Enclosing the natural occupation numbers of AlP

AlP has a bond of 2.08 Å, with z pointing from Al to P. Ĥ is the Coulomb Hamiltonian of 8 electrons (20 more are frozen) in 8 orbitals: 7σ² 8σ² 3π⁴ of Hartree–Fock (RHF) in cc-pVTZ, and the 4 virtual combinations closest to the STO-3G space. Its rounded integrals define a finite-basis problem, not the continuum one. Energies are in mEh, with totals counted from E(RHF) = −582.550 Eh. The Fock levels are 7σ −734 (80% on P), 8σ −396 (66% on Al), 3π −296 (79% on P), 9σ 19 (51% on Al), 4π 244 (79% on Al) and 10σ 554 (63% on Al). Percentages are uncertified weights of orbitals on atoms and, below, of vectors in excitations i → a of the RHF determinant (only the largest are listed).

ψ is the lowest of 492 ¹A₁ states (in C₂v), and n₁ ≥ … ≥ n₈ are the eigenvalues of its spin-summed one-electron density matrix. Given sharp floors L under its energy and β under the next level, bound them from the energies E and occupations of trial states φ: the normalized Møller–Plesset wavefunctions through a given order. Bounds are rounded outwards. Widths are taken from the printed bounds; other table entries, intermediate steps and diagnostics use unrounded values.

As an exception, sums of occupations come from their rounded bounds. The margin (±) from Weyl's inequality is rounded up.

The second ¹A₁ level (92% 3π² → 9σ²), rounded down, is β = 88. A verified Cholesky factorization of Ĥ − β plus a rank-one term proves that only ψ lies below it (this step needs the whole matrix, and is not timed below). A converged Temple bound gives L ≈ −76.2291. By Eckart, the angle between φ and ψ has sin²θ ≤ (E − L)/(β − L). Half of any orbital's occupation is a probability, sin²α, and no measurement separates two states by more than their angle, so α moves by at most θ. By min–max this holds for each n_k.

Order 2 lies 4.3886 above L, so θ ≤ arcsin √(4.3886/164.229) ≈ 0.1643. Its n₅ = 0.0739 has α = 0.1934, so ψ's lies between 2 sin²(0.1934 − θ) and 2 sin²(0.1934 + θ), in [0.001, 0.246]. Its n₄ = 1.9203 has α = 1.3698, so ψ's lies between 2 sin²(1.3698 − θ) and 2 sin²(1.3698 + θ), in [1.744, 1.998]. Weyl's inequality with the trace distance gives only n₅ = 0.0739 ± 0.327, which does not even prove it positive. The last column divides by the uncertified true n₅ = 0.111.
φ | dimension | ms to find φ | E − L | θ ≤ | true θ (uncertified) | n₄ of φ | of ψ | n₅ of φ | of ψ | width/n₅
RHF | 1 | <0.1 | 76.2 | 0.750 | 0.33 | 2 | [1.071, 2] | 0 | [0, 0.929] | 8.4
order 1 | 51 | 0.3 | 14.2 | 0.299 | 0.16 | 1.9462 | [1.600, 2] | 0.0511 | [0, 0.393] | 3.5
order 2 | 333 | 0.5 | 4.39 | 0.165 | 0.091 | 1.9203 | [1.744, 1.998] | 0.0739 | [0.001, 0.246] | 2.2
order 3 | 485 | 0.7 | 2.07 | 0.113 | 0.055 | 1.9007 | [1.780, 1.975] | 0.0932 | [0.021, 0.211] | 1.7
order 4 | 492 | 0.8 | 1.19 | 0.0852 | 0.034 | 1.8946 | [1.805, 1.958] | 0.0990 | [0.038, 0.186] | 1.3
order 6 | 492 | 1 | 0.594 | 0.0602 | 0.016 | 1.8873 | [1.825, 1.937] | 0.1068 | [0.059, 0.168] | 0.98
order 8 | 492 | 1 | 0.367 | 0.0474 | 0.010 | 1.8848 | [1.836, 1.925] | 0.1093 | [0.070, 0.157] | 0.78

With order 8's θ ≤ 0.0474:
occupation | φ's natural orbital | in φ | α | in ψ
n₁ | 100% 7σ | 1.9889 | 1.4962 | [1.970, 1.999]
n₂, n₃ | 100% 3π | 1.9641 | 1.4364 | [1.934, 1.985]
n₄ | 100% 8σ | 1.8848 | 1.3285 | [1.836, 1.925]
n₅ | 99% 9σ | 0.1093 | 0.2359 | [0.070, 0.157]
n₆, n₇ | 100% 4π | 0.0396 | 0.1412 | [0.017, 0.071]
n₈ | 99% 10σ | 0.0095 | 0.0690 | [0.0009, 0.0270]

The weak occupations, from n₅ on, add up to [0.10, 0.33], while 8 less the others gives [0.10, 0.33]. Between 0.02 and 1.98, a common rule for choosing active orbitals, lie n₄ to n₅, and 6 others remain undecided. Lowering L by 0.1 would widen n₅ to [0.065, 0.163], by 1 to [0.041, 0.207] and by 10 to [0, 0.431].

Varying Al–P, with new orbitals, order 8 gives:
Al–P | E − L | β − L | θ ≤ | n₄ of φ | of ψ | n₅ of φ | of ψ
1.80 Å | 0.0606 | 235 | 0.0161 | 1.8870 (8σ) | [1.871, 1.902] | 0.1079 (9σ) | [0.093, 0.123]
2.08 Å | 0.367 | 164 | 0.0474 | 1.8848 (8σ) | [1.836, 1.925] | 0.1093 (9σ) | [0.070, 0.157]
2.40 Å | 1.12 | 106 | 0.104 | 1.9010 (8σ) | [1.793, 1.971] | 0.0934 (9σ) | [0.026, 0.199]
2.80 Å | 3.67 | 88 | 0.206 | 1.9242 (8σ) | [1.694, 2] | 0.0687 (9σ) | [0, 0.292]
3.30 Å | 23.3 | 109 | 0.482 | 1.9338 (8σ) | [1.240, 2] | 0.0502 (9σ) | [0, 0.714]